Necessary and sufficient conditions for the finite-range well (1 − √r)²/√r to bind

In the continuum in three dimensions, H = −∇² − g v(r) (ħ = 1, mass ½), with v(r) = (1 − √r)²/√r for r < 1 and v = 0 beyond. For angular momenta ℓ = 0, 1, 2, 3, 5, 6 and 15, bound the coupling at which the first bound state appears.

Bounds and their coefficients are rounded outwards (lower bounds down, sufficient couplings up). The table of lower bounds and the errors come from the printed numbers.

With t = ln r and λ = ℓ + ½, a sector binds exactly when some w(t), which stands for √r times the radial function, has ∫(w′² + λ²w²) dt < g∫q w² dt, where q = r²v. Hölder's inequality and the sharp Sobolev inequality on the line then require g^p I(p) ≥ C(2λ)^(2p−1), with I(p) = ∫q^p dt and C = p^p Γ(p)²/((p − 1)^(p−1) Γ(2p)) (Glaser–Martin–Grosse–Thirring). p = 1 is Bargmann's condition.

I(1) = ∫₀¹ [√r − 2r + r^(3/2)] dr = 2/3 − 1 + 2/5 = 1/15 ≈ 0.0666667, so g ≥ 30λ
I(5/4) ≈ 0.0254447, so g ≥ 48.627λ^(6/5)
I(3/2) ≈ 0.00994561, so g ≥ 55.219λ^(4/3)
I(2) = ∫₀¹ [r² − 4r^(5/2) + 6r³ − 4r^(7/2) + r⁴] dr = 1/3 − 8/7 + 3/2 − 8/9 + 1/5 = 1/630 ≈ 0.00158730, so g ≥ 57.965λ^(3/2)
I(3) = ∫₀¹ [r^(7/2) − 6r⁴ + 15r^(9/2) − 20r⁵ + 15r^(11/2) − 6r⁶ + r^(13/2)] dr = 2/9 − 6/5 + 30/11 − 10/3 + 30/13 − 6/7 + 2/15 = 2/45045 ≈ 0.0000444000, so g ≥ 54.531λ^(5/3)
I(4) = ∫₀¹ [r⁵ − 8r^(11/2) + 28r⁶ − 56r^(13/2) + 70r⁷ − 56r^(15/2) + 28r⁸ − 8r^(17/2) + r⁹] dr = 1/6 − 16/13 + 4 − 112/15 + 35/4 − 112/17 + 28/9 − 16/19 + 1/10 = 1/755820 ≈ 1.32307×10⁻⁶, so g ≥ 50.593λ^(7/4)
I(6) = ∫₀¹ [r⁸ − 12r^(17/2) + 66r⁹ − 220r^(19/2) + 495r¹⁰ − 792r^(21/2) + 924r¹¹ − 792r^(23/2) + 495r¹² − 220r^(25/2) + 66r¹³ − 12r^(27/2) + r¹⁴] dr = 1/9 − 24/19 + 33/5 − 440/21 + 45 − 1584/23 + 77 − 1584/25 + 495/13 − 440/27 + 33/7 − 24/29 + 1/15 = 1/778439025 ≈ 1.28462×10⁻⁹, so g ≥ 45.251λ^(11/6)
p → ∞ is Hardy's bound. q peaks at r ≈ 0.360, where dq/dr = 3√r/2 − 4r + 5r^(3/2)/2 vanishes, and q ≤ 0.03456 gives g ≥ 28.935λ².

The resulting lower bounds on g are:
ℓ | p = 1 | 5/4 | 3/2 | 2 | 3 | 4 | 6 | ∞
0 | 15.0 | 21.1 | 21.91 | 20.4 | 17.1 | 15.0 | 12.6 | 7.23
1 | 45.0 | 79.1 | 94.8 | 106.4 | 107.1 | 102.8 | 95.1 | 65.1
2 | 75.0 | 146 | 187 | 229 | 251.1 | 251.4 | 242 | 180
3 | 105 | 218 | 293 | 379 | 439 | 453.1 | 449.8 | 354
5 | 165 | 376 | 536 | 747 | 934 | 999 | 1030.2 | 875
6 | 195 | 459 | 669 | 960 | 1234 | 1338 | 1399.4 | 1222
15 | 465 | 1303 | 2134 | 3537 | 5254 | 6125 | 6884 | 6951

As v never rises, the s wave also needs √g ∫√v dr ≥ π/2 (Calogero–Cohn), and ∫√v dr ≈ 0.533333 gives g ≥ 8.6. Martin's s-wave condition is g² ∫v dr ∫r²v dr ≥ 1. Here ∫v dr = 2 − 2 + 2/3 = 2/3 ≈ 0.666667 and ∫r²v dr = 2/5 − 2/3 + 2/7 = 2/105 ≈ 0.0190476, so g ≥ 8.8.

Any trial w gives a sufficient coupling, the left side's integral over the right's. Calogero's has a kink at r = R, and the Sobolev optimizers are smooth.
ℓ = 0: √min(r/R, R/r) with R = 0.29 gives 1/0.038342, or 26.1. √sech(ln(r/0.26)) gives (3π/8)/0.0526436, or 22.379.
ℓ = 1: min(r/R, R/r)^(3/2) with R = 0.32 gives 3/0.019685, or 153. sech(3 ln(r/0.3)/2) gives 4/0.0359186, or 111.4.
ℓ = 2: min(r/R, R/r)^(5/2) with R = 0.34 gives 5/0.012912, or 388. sech²(5 ln(r/0.31)/4) gives 8/0.0312571, or 256.0.
ℓ = 3: min(r/R, R/r)^(7/2) with R = 0.34 gives 7/0.0095131, or 736. sech³(7 ln(r/0.32)/6) gives (64/5)/0.0279382, or 458.2.
ℓ = 5: min(r/R, R/r)^(11/2) with R = 0.34 gives 11/0.0061785, or 1781. sech⁵(11 ln(r/0.33)/10) gives (512/21)/0.0235407, or 1035.7.
ℓ = 6: min(r/R, R/r)^(13/2) with R = 0.34 gives 13/0.0052488, or 2477. sech⁵(13 ln(r/0.34)/10) gives (6656/231)/0.0203633, or 1415.0.
ℓ = 15: min(r/R, R/r)^(31/2) with R = 0.34 gives 31/0.0022192, or 13969. sech⁸(31 ln(r/0.35)/16) gives (1015808/12155)/0.0111671, or 7484.

A validated node count gives the true thresholds, and relative errors are measured from the middle of its interval. The table has them for the better upper bound and for the best finite p above. Its last columns share out the latter's loss, unless that is negligible, between the two inequalities, in the true state (uncertified).
ℓ | between | upper bound's error | p | its error | Hölder's share | Sobolev's
0 | 22.3091 and 22.3092 | 0.31% | 3/2 | 1.8% | 86% | 14%
1 | 109.87 and 109.88 | 1.4% | 3 | 2.5% | 69% | 31%
2 | 254.57 and 254.58 | 0.56% | 4 | 1.2% | 66% | 34%
3 | 456.70 and 456.71 | 0.33% | 4 | 0.79% | 71% | 29%
5 | 1034.02 and 1034.03 | 0.16% | 6 | 0.37% | 69% | 31%
6 | 1409.37 and 1409.38 | 0.40% | 6 | 0.71% | 62% | 38%
15 | 7390.9 and 7391.0 | 1.3% | 6 | 6.9% | 53% | 47%